Ising model on the triangular bilayer: how to share the energy among clusters

The infinite triangular bilayer consists of the integer points (x, y, z) with z = 0 or 1, with metric R² = x² + xy + y² + z². Each site has a spin σ = ±1, and H = Σ J σᵢσⱼ, counting each pair once, with couplings labelled by symmetry class.

class | R² | example | pairs per site
1 | 1 | (0,0,0) to (1,0,0), Δz = 0 | 3
1′ | 1 | (0,0,0) to (0,0,1), Δz = ±1 | 1/2
3 | 3 | (0,0,0) to (1,1,0) | 3

Bound the ground-state energy per site, E₀, for (J₁, J₁′, J₃) = (10, 3, 3), (8, −5, 3) and (2, −1, −1).

With spatial averages C = ⟨σᵢσⱼ⟩, the energy per site is E = 3J₁C₁ + (1/2)J₁′C₁′ + 3J₃C₃. If a cluster's energy ε averages to E over its symmetry images, then E₀ ≥ min ε. Equal shares divide each coefficient by the number of such terms in the cluster. Optimized shares, from a linear program, move weight between terms that are congruent under the lattice's symmetries. Consistent marginals also allow differences of congruent products that are not in H, which average to zero too. Every bound is checked exactly on all states. The clusters need not be nested, and a site's letter also stands for its value.

sites | cluster | terms in C₁, C₁′, C₃ | states up to symmetry
8 | a (1,−1,0), b (−1,0,0), c (0,0,0), d (0,1,0), e (1,−1,1), f (−1,0,1), g (0,0,1), k (0,1,1) | 6, 4, 6 | 46
12 | a (1,0,0), b (2,0,0), c (0,1,0), d (2,1,0), e (0,2,0), f (1,2,0), g (1,0,1), k (2,0,1), l (0,1,1), m (2,1,1), o (0,2,1), p (1,2,1) | 12, 6, 12 | 237
14 | a (1,0,0), b (2,0,0), c (0,1,0), d (1,1,0), e (2,1,0), f (0,2,0), g (1,2,0), k (1,0,1), l (2,0,1), m (0,1,1), o (1,1,1), p (2,1,1), r (0,2,1), s (1,2,1) | 24, 7, 12 | 904

For (10, 3, 3), take σ = −1 only where y + z ≡ 0 mod 2 (4-site cell). Its moments (C₁, C₁′, C₃) are (−1/3, −1, −1/3), so E₀ ≤ −29/2. The table gives a lowest state of each cluster under equal shares, and its lower bounds. Gaps, in brackets, are relative to the ordering energy (a uniformly random configuration’s energy minus this one’s), 29/2. Optimized shares and consistent marginals gain nothing on these clusters.

sites | lowest state | equal
8 | ++−+−−+− | −45/2 (55%)
12 | +−−++−−++−−+ | −45/2 (55%)
14 | ++−−−++−−+++−− | −29/2

So E₀ = −29/2.

For (8, −5, 3), take σ = −1 only where y ≡ 0 mod 2 (4-site cell). Its moments are (−1/3, 1, −1/3), so E₀ ≤ −27/2. Gaps, in brackets, are relative to the ordering energy, 27/2. Optimized shares and consistent marginals gain nothing on these clusters.

sites | lowest state | equal
8 | ++−+++−+ | −35/2 (30%)
12 | +−−++−+−−++− | −35/2 (30%)
14 | ++−−−++++−−−++ | −27/2

So E₀ = −27/2.

For (2, −1, −1), take σ = −1 only where x − y ≡ 0 mod 3 (6-site cell). Its moments are (−1/3, 1, 1), so E₀ ≤ −11/2. Gaps, in brackets, are relative to the ordering energy, 11/2. Consistent marginals gain nothing over optimized shares on these clusters. An entry “same” repeats the bound to its left.

sites | lowest state | equal | optimized
8 | ++−+++−+ | −19/2 (73%) | same
12 | +−−++−+−−++− | −19/2 (73%) | same
14 | +−−+++−+−−+++− | −13/2 (18%) | −11/2

So E₀ = −11/2. On 14 sites equal shares pick +−−+++−+−−+++−, which, averaged over the cluster's symmetries, gives ⟨ad⟩ = 0 but ⟨ab⟩ = −1, although these are congruent.

The linear programs for the two largest clusters took 0.08 s on 12 sites and 0.4 s on 14 sites.